The low levels of HeH₅⁶⁺ as a centred trigonal bipyramid

Nucleus 1 (charge 2) is at (0,0,0); nuclei 2–4 (charge 1) are at height z = 0, 3 from the z axis, at azimuths 0°, 120° and 240°; nucleus 5 (charge 1) is at (0,0,2.4); nucleus 6 (charge 1) is at (0,0,−2.4). They are held fixed. An electron in ℝ³, at distances r₁, …, r₆ from them, has H = −½Δ − 2/r₁ − 1/r₂ − … − 1/r₆ in atomic units. Which levels lie below −1.90125, and in what order?

Bounds are rounded outwards (lower ones down, upper ones up). Gaps come from the printed bounds.

The point group D₃h makes the sites within {2–4} and {5,6} equivalent. Its 6 symmetry sectors are named here by a function that belongs to each, about the centroid, (s) being the invariant one and φ the azimuth; (x,y) and (xz) are 2-fold. The second level of (s) is called 2(s). One s orbital on each of the 6 sites spans 3×(s), (x,y) and (z), and the 18 p orbitals span 2×(s), 4×(x,y), 3×(z), 2×(xz) and (sin 3φ).

The table gives the distances Rᵢⱼ and, from their unrounded values, the potential of the other charges Zⱼ and ⟨H⟩ (rounded up) in each nucleus's own 1s orbital.
site | to 1 | to 2 | to 3 | to 4 | to 5 | to 6 | Σ Zⱼ/Rᵢⱼ | 1s energy
1 | 0 | 3 | 3 | 3 | 2.4 | 2.4 | 1.83 | −3.83
2 | 3 | 0 | 5.20 | 5.20 | 3.84 | 3.84 | 1.57 | −2.06
5 | 2.4 | 3.84 | 3.84 | 3.84 | 0 | 4.8 | 1.82 | −2.29

By Birman–Schwinger, the levels below −(1.95)²/2 are as many as the eigenvalues above 1.95 of Σ ZᵢPᵢₙ/n, where Zᵢ is site i's charge and Pᵢₙ projects on its shell n of Sturmians (hydrogen orbitals with exponent 1.95) in the inner product of −½Δ + 1.90125. Past shell N, replacing 1/n by 0 can only lower that count, and by 1/(N+1) only raise it. The larger count is finite once 7/(N+1) < 1.95, from N = 3 on. Interval arithmetic gives these numbers of levels in each sector, and of states in all:
N | (s) | (x,y) | (z) | others | states | time
2 | ≥1 | ≥0 | ≥0 | ≥0 | ≥1 | 10 ms
3 | 1–8 | 0–6 | 0–5 | 0–3 | 1–30 | 40 ms
4 | 1–4 | 0–2 | 0–2 | 0 | 1–10 | 40 ms
6 | 2–3 | 1 | 1 | 0 | 5–6 | 90 ms
8 | 3 | 1 | 1 | 0 | 6 | 0.2 s
So exactly 6 states, not counting spin, lie below −1.90125.

Moving the exponent from 1.95 until a count changes encloses each level E.
level | N=4 (0.2 s) | N=8 (0.3 s) | N=14 (4.4 s) | functions | last gap/(−E)
1(s) | [−4.57, −2.93] | [−3.94, −3.70] | [−3.856, −3.803] | 656 | 1%
2(s) | [−2.71, −1.55] | [−2.35, −2.22] | [−2.311, −2.285] | 656 | 1%
3(s) | [−2.52, −1.32] | [−2.081, −2.001] | [−2.055, −2.040] | 656 | 0.7%
1(x,y) | [−2.55, −1.73] | [−2.280, −2.249] | [−2.2700, −2.2652] | 1080 | 0.2%
1(z) | [−2.70, −1.79] | [−2.446, −2.409] | [−2.4341, −2.4274] | 579 | 0.3%
Of 7 pairs of levels in different sectors, these columns order 2, 6 and 7. N = 14 proves 1(s) < 1(z) < 2(s) < 1(x,y) < 3(s). For the ground level, the first table's −3.83 is a better ceiling.

The first excitation, to 1(z), costs between 1.39 and 1.43.

With all lengths times 0.5, N = 14 gives 1(s) in [−5.645, −5.631], 1(z) in [−3.6921, −3.6884], 2(s) in [−3.094, −3.078], 1(x,y) in [−3.5129, −3.5099] and 3(s) in [−2.6782, −2.6704]. So on the way 2(s) crosses 1(x,y).